Quantum Max Cut on a bipartite graph with 7 vertices and 7 edges

On 7 qubits, hᵢⱼ = (1 − SWAPᵢⱼ)/2 projects on a singlet. Bound the top eigenvalue λ of Σ hᵢⱼ over the 7 edges 1–2, 2–3, 3–4, 3–5, 3–7, 5–6, 6–7.

Bounds are rounded outwards (lower ones down, upper ones up). Percentages come from the printed bounds, and the share of λ that the matching achieves is rounded down.

Any state's score bounds λ from below. A maximum cut, {1,3,6} | {2,4,5,7}, takes every edge, and scores 7/2 as a product state. Singlets on the matching 1–2, 3–7, 5–6 leave 1/4 on the other edges, and score 3 + 4/4 = 4.

From above, a star of d edges has Σh ≤ (d+1)/2, so the positive parts of 2⟨h⟩ − 1 form a fractional matching. Its dual, yᵢ + yⱼ ≥ 1 with y = 1 on {1,3,6} (0 elsewhere), gives λ ≤ (7 + 3)/2 = 5.

Squares of Hermitian operators are nonnegative, and expand by h² = h and {hᵢⱼ, hᵢₖ} = (hᵢⱼ + hᵢₖ − hⱼₖ)/2.
  (9 − 8h₁₂ − 3h₂₃)² = 81 − 68h₁₂ − 33h₂₃ − 12h₁₃, weight 1
  (9 − 2h₂₃ − 4(h₃₄ + h₃₅ + h₃₇))² = 81 − 20h₂₃ − 36(h₃₄ + h₃₅ + h₃₇) − 4(h₂₄ + h₂₅ + h₂₇) − 8(h₄₅ + h₄₇ + h₅₇), weight 2
  (3 − 2(h₅₆ + h₆₇))² = 9 − 6(h₅₆ + h₆₇) − 2h₅₇, weight 12
The weighted sum is ≥ 0, with constant 81 + 2×81 + 12×9 = 351. Dropping non-edges, each coefficient of −h should reach 72:
  1–2: 68, short by 4
  2–3: 33 + 2×20 = 73
  3–4: 2×36 = 72
  3–5, 3–7: 2×36 = 72
  5–6, 6–7: 12×6 = 72
Since h ≤ 1, λ ≤ (351 + 4)/72 < 4.9306.

Diagonalization certifies 4.79754 ≤ λ ≤ 4.79755. Measured from the lower end, the stars are 4.2% off and these squares 2.8%. At level k of a hierarchy, a semidefinite program finds the best sum of squares of degree-k polynomials in Paulis or swaps:
  Pauli level 1 (16 moments): λ ≤ 7.0001, 46% off
  swap level 1 (81 moments): λ ≤ 4.8063, 0.18% off
  Pauli level 2 (81 moments): λ ≤ 4.7993, 0.037% off
  swap level 2 (141 moments, 0.7 s): λ ≤ 4.79755, <0.001% off

Uncertified ⟨h⟩ at swap level 1 (in brackets, the top eigenstate), for one edge of each symmetry class: 0.94 (0.95) on 1–2, 0.46 (0.45) on 2–3, 0.65 (0.65) on 3–4, 0.63 (0.63) on 3–5, 0.74 (0.74) on 5–6.

Total spin 7/2 scores 0. For each lower total spin S, the top eigenvalue, and its bound from swap level 1 with ⟨hS²⟩ = S(S+1)⟨h⟩ imposed:
  S = 5/2, irrep [6,1], dimension 7 − 1 = 6: 2.650; bound 2.651
  S = 3/2, irrep [5,2], dimension 21 − 7 = 14: 4.010; bound 4.038
  S = 1/2, irrep [4,3], dimension 35 − 21 = 14: 4.798; bound 4.805
Only S = 1/2 has a bound reaching λ.

By the printed squares alone, the matching achieves 4/4.9306 ≥ 81.1% of λ.